Proving Temple's hypothesis for ¹A′, ³A′ and ³A″ in LiHeH₂⁵⁺ (centred triangle, R = 1.25 bohr)

Two electrons move in the continuum around fixed nuclei: Li, He and H(2) form an equilateral triangle, at a distance R from H(1) at its centre, where R = 1.25. In atomic units Ĥ = h₁ + h₂ + 1/r₁₂, with h = −∇²/2 − 1/r_H(1) − 3/r_Li − 2/r_He − 1/r_H(2). Energies omit the nuclear repulsion, 1/1.25 + 2/1.25 + 3/1.25 + 2/2.165 + 3/2.165 + 6/2.165 ≈ 9.881. The point group is Cs, with H(1) at (0.31, 0, 0), Li at (−0.77, 0.63, 0), He at (0.31, −1.25, 0) and H(2) at (1.39, 0.63, 0). In each of the sectors ¹A′ (totally symmetric), ³A′ and ³A″ (transforming like z), the levels are E₀ ≤ E₁ ≤ …, with each multiplet counted once. How much repulsion must a bound on E₁ keep for Temple's inequality to bound E₀?

Bounds are rounded outwards (lower ones and ρ down, upper ones up). Gaps and widths come from the printed numbers, and the gaps are rounded up.

For a normalized ψ of K symmetrized correlated Gaussians, λ = ⟨Ĥ⟩ is an upper bound and r = (Ĥ − λ)ψ is the residual. If λ < ρ ≤ E₁, then (Ĥ − E₀)(Ĥ − ρ) ≥ 0, which gives Temple's E₀ ≥ λ − ‖r‖²/(ρ − λ). Even with half its kinetic energy, h is certified to stay above −13. So with T the electrons' kinetic energy and any s > 0, Ĥ + c ≥ (T + s)/2 for c = 26 + s/2. Dividing the product by Ĥ + c discounts the residual's short wavelengths, and gives the weighted bound E₀ ≥ λ − μ(ρ + c)/(ρ − λ) for a certified μ ≥ 2⟨r|(T + s)⁻¹|r⟩. Both norms are rounded up far enough to cover the rounding of λ.

The states of h below −1.23 are counted by the eigenvalues above 1 of its Birman–Schwinger kernel. Expanding that in 2024 Sturmians, with a bound on the rest, shows that eigenvalue number 28 is at most 0.976, so there are only 27: 18×a′ + 9×a″. Gaussian orbitals |i⟩ approximate those, and 9×a′ + 4×a″ more, marked °, allow for correlation. Bounds on their residuals prove h ≥ Σ eᵢ|i⟩⟨i| − 1.23(1 − P), where P projects on all 40. These are the main ones used below, with their radius about the centre of charge, their mean inverse distance from each kind of centre (which shows where they sit) and their e:

orbital | √⟨r²⟩ | ⟨1/r_H(1)⟩ | ⟨1/r_Li⟩ | ⟨1/r_He⟩ | ⟨1/r_H(2)⟩ | e
1a′ | 1.09 | 0.87 | 2.92 | 0.48 | 0.48 | −6.749
2a′ | 1.22 | 1.18 | 0.70 | 1.61 | 0.59 | −4.913
3a′ | 1.36 | 1.16 | 0.72 | 1.09 | 0.87 | −3.882
1a″ | 1.51 | 0.78 | 0.78 | 0.56 | 0.51 | −3.189
4a′ | 1.5 | 0.84 | 0.82 | 0.78 | 0.62 | −3.149
5a′ | 1.9 | 0.66 | 0.73 | 0.49 | 0.67 | −2.735
6a′ | 1.9 | 0.65 | 0.76 | 0.52 | 0.61 | −2.641
2a″ | 1.9 | 0.61 | 0.63 | 0.62 | 0.45 | −2.386
3a″ | 2.2 | 0.56 | 0.49 | 0.48 | 0.54 | −2.113
9a′ | 2.7 | 0.53 | 0.42 | 0.50 | 0.43 | −1.925
4a″ | 2.9 | 0.47 | 0.44 | 0.37 | 0.36 | −1.760
5a″ | 2.7 | 0.43 | 0.45 | 0.46 | 0.36 | −1.542
8a″ | 3.6 | 0.36 | 0.37 | 0.35 | 0.29 | −1.368
19a′° | 2.2 | 1.00 | 0.63 | 0.76 | 0.57 | −1.076
12a″° | 2.4 | 0.65 | 1.09 | 0.59 | 0.41 | −0.487

Without repulsion a configuration has its bare energy, the sum of its e. A state with an electron outside P is only known to lie above −6.749 − 1.23 = −7.979, a ceiling on every bound from these orbitals. Bazley's projection restores part of the repulsion: by Cauchy–Schwarz, 1/r₁₂ is at least the operator that is (Q r₁₂ Q)⁻¹ on a set Q of configurations and 0 elsewhere, so that replacement lowers every level. A bound is set either by an eigenvalue of the matrix inside Q or by something left outside. Q starts from the lowest two configurations. Each later step adds the lowest one outside if that holds the bound down, and otherwise the one that gains most at that step. The first few give a certificate: with their bare energies D on a diagonal and a rounded matrix M ≥ Q r₁₂ Q, completing squares in D + M⁻¹ − x leaves as many negative ones as there are eigenvalues below x. That is done with the exact M⁻¹ and shown rounded, without terms under 0.0005, and rounding M and x can leave it a little below the table's row for the same configurations. The conclusions use each table's last row, and not these short certificates. Each table also shows how far below λ the two bounds on E₀ fall with that ρ, rounded up.

¹A′ has 27·28/2 (a′⊗a′) + 13·14/2 (a″⊗a″) = 469 configurations. With K = 256 (65 s), λ = −11.860065, ‖r‖² = 0.373, s = 5, c = 28.5 and μ = 1.06×10⁻⁵.

added to Q | its bare energy | ρ set by | ρ | ρ − λ | Temple gap | weighted gap
nothing |  | 1a′ 2a′ | −11.662 | 0.198065 | 1.89 | 0.000902
(1a′)² | −6.749 − 6.749 = −13.498 | 1a′ 2a′ | −11.662 | 0.198065 | 1.89 | 0.000902
1a′ 2a′ | −6.749 − 4.913 = −11.662 | Q's matrix | −11.074 | 0.786065 | 0.475 | 0.000235
1a′ 4a′ | −6.749 − 3.149 = −9.898 | Q's matrix | −11.053 | 0.807065 | 0.463 | 0.000230
1a′ 3a′ | −6.749 − 3.882 = −10.631 | Q's matrix | −11.042 | 0.818065 | 0.456 | 0.000227
(2a′)² | −4.913 − 4.913 = −9.826 | Q's matrix | −11.038 | 0.822065 | 0.454 | 0.000226
1a′ 6a′ | −6.749 − 2.641 = −9.390 | Q's matrix | −11.035 | 0.825065 | 0.453 | 0.000225
all 469 |  | Q's matrix | −10.992 | 0.868065 | 0.430 | 0.000214

Dropping the repulsion already gives ρ > λ. For the first three, with x = −11.055:

rows of M | rows of M⁻¹, to four decimals | diagonal of D + M⁻¹ − x
0.760  −0.188  −0.026 | 1.3555  0.1527  0.0554 | −1.0875
−0.188  1.804  −0.372 | 0.1527  0.5983  0.1363 | −0.0087
−0.026  −0.372  1.662 | 0.0554  0.1363  0.6331 | 1.7901

The quadratic form is about 1.790(v₃ + 0.031v₁ + 0.076v₂)² − 1.089(v₁ − 0.136v₂)² + 0.0012v₂². Outside Q nothing is below 1a′ 3a′ at −10.631, so E₁ ≥ −11.055, against the table's −11.053.

³A′ has 27·26/2 (a′⊗a′) + 13·12/2 (a″⊗a″) = 429 configurations. With K = 256 (63 s), λ = −11.078045, ‖r‖² = 0.457, s = 5, c = 28.5 and μ = 1.67×10⁻⁵.

added to Q | its bare energy | ρ set by | ρ | ρ − λ | Temple gap | weighted gap
nothing |  | 1a′ 3a′ | −10.631 | 0.447045 | 1.03 | 0.000668
1a′ 2a′ | −6.749 − 4.913 = −11.662 | 1a′ 3a′ | −10.631 | 0.447045 | 1.03 | 0.000668
1a′ 3a′ | −6.749 − 3.882 = −10.631 | Q's matrix | −10.070 | 1.008045 | 0.454 | 0.000306
1a′ 9a′ | −6.749 − 1.925 = −8.674 | Q's matrix | −10.064 | 1.014045 | 0.451 | 0.000304
1a′ 5a′ | −6.749 − 2.735 = −9.484 | Q's matrix | −10.059 | 1.019045 | 0.449 | 0.000303
1a′ 19a′° | −6.749 − 1.076 = −7.825 | Q's matrix | −10.055 | 1.023045 | 0.447 | 0.000302
1a′ 6a′ | −6.749 − 2.641 = −9.390 | Q's matrix | −10.051 | 1.027045 | 0.445 | 0.000300
all 429 |  | Q's matrix | −10.021 | 1.057045 | 0.433 | 0.000292

Dropping the repulsion already gives ρ > λ. For the first three, with x = −10.065:

rows of M | rows of M⁻¹, to four decimals | diagonal of D + M⁻¹ − x
1.899  −0.258  0.044 | 0.5369  0.0753  −0.0011 | −1.0601
−0.258  1.835  −0.272 | 0.0753  0.5633  0.0525 | −0.0027
0.044  −0.272  2.857 | −0.0011  0.0525  0.3550 | 1.7460

The quadratic form is about 1.746(v₃ − 0.001v₁ + 0.030v₂)² − 1.060(v₁ − 0.071v₂)² + 0.0011v₂². Outside Q nothing is below 1a′ 4a′ at −9.898, so E₁ ≥ −10.065, against the table's −10.064.

³A″ has 27·13 (a′⊗a″) = 351 configurations. With K = 256 (97 s), λ = −9.26256, ‖r‖² = 0.385, s = 5, c = 28.5 and μ = 4.38×10⁻⁵.

added to Q | its bare energy | ρ set by | ρ | ρ − λ | Temple gap | weighted gap
nothing |  | 1a′ 2a″ | −9.135 | 0.12756 | 3.02 | 0.00665
1a′ 1a″ | −6.749 − 3.189 = −9.938 | 1a′ 2a″ | −9.135 | 0.12756 | 3.02 | 0.00665
1a′ 2a″ | −6.749 − 2.386 = −9.135 | 1a′ 3a″ | −8.862 | 0.40056 | 0.962 | 0.00215
1a′ 3a″ | −6.749 − 2.113 = −8.862 | Q's matrix | −8.633 | 0.62956 | 0.612 | 0.00139
1a′ 8a″ | −6.749 − 1.368 = −8.117 | Q's matrix | −8.624 | 0.63856 | 0.603 | 0.00137
1a′ 12a″° | −6.749 − 0.487 = −7.236 | Q's matrix | −8.614 | 0.64856 | 0.594 | 0.00135
1a′ 5a″ | −6.749 − 1.542 = −8.291 | Q's matrix | −8.607 | 0.65556 | 0.588 | 0.00133
all 351 |  | Q's matrix | −8.586 | 0.67656 | 0.570 | 0.00129

Dropping the repulsion already gives ρ > λ. For the first three, with x = −8.634:

rows of M | rows of M⁻¹, to four decimals | diagonal of D + M⁻¹ − x
1.653  −0.347  −0.049 | 0.6270  0.1026  0.0154 | −0.6770
−0.347  2.127  −0.047 | 0.1026  0.4872  0.0121 | −0.0138
−0.049  −0.047  2.314 | 0.0154  0.0121  0.4327 | 0.2047

The quadratic form is about −0.677(v₁ − 0.152v₂ − 0.023v₃)² + 0.205(v₃ + 0.070v₂)² + 0.0007v₂². Outside Q nothing is below 1a′ 4a″ at −8.509, so E₁ ≥ −8.634, against the table's −8.633.

Below, E₀ is enclosed by λ and the smallest gap. Separate Ritz calculations bound E₁ from above. The width of E₀'s enclosure is given relative to the ionization energy (the ion's ground energy, from a separate trial function, less this level's upper bound: −6.739 + 11.860 = 5.121 for ¹A′, −6.739 + 11.078 = 4.339 for ³A′, −6.739 + 9.262 = 2.523 for ³A″).

sector | leading configurations of E₀ → E₁ (uncertified) | E₀ | width | E₁ | E₁ − E₀
¹A′ | (1a′)² (91%) → 1a′ 2a′ (88%) | [−11.860279, −11.860065] | 0.0042% | [−10.992, −10.946] | [0.868, 0.915]
³A′ | 1a′ 2a′ (98%) → 1a′ 3a′ (97%) | [−11.078337, −11.078045] | 0.0067% | [−10.021, −9.998] | [1.057, 1.081]
³A″ | 1a′ 1a″ (95%) → 1a′ 2a″ (91%) | [−9.26385, −9.26256] | 0.051% | [−8.586, −8.560] | [0.676, 0.704]

The second Ritz value of ψ's Gaussians, −9.991 in ³A′ and −8.556 in ³A″, is above E₁ and would be a false ρ. The lowest triplet is ³A′, as the same methods give ³A″ ≥ −9.26385.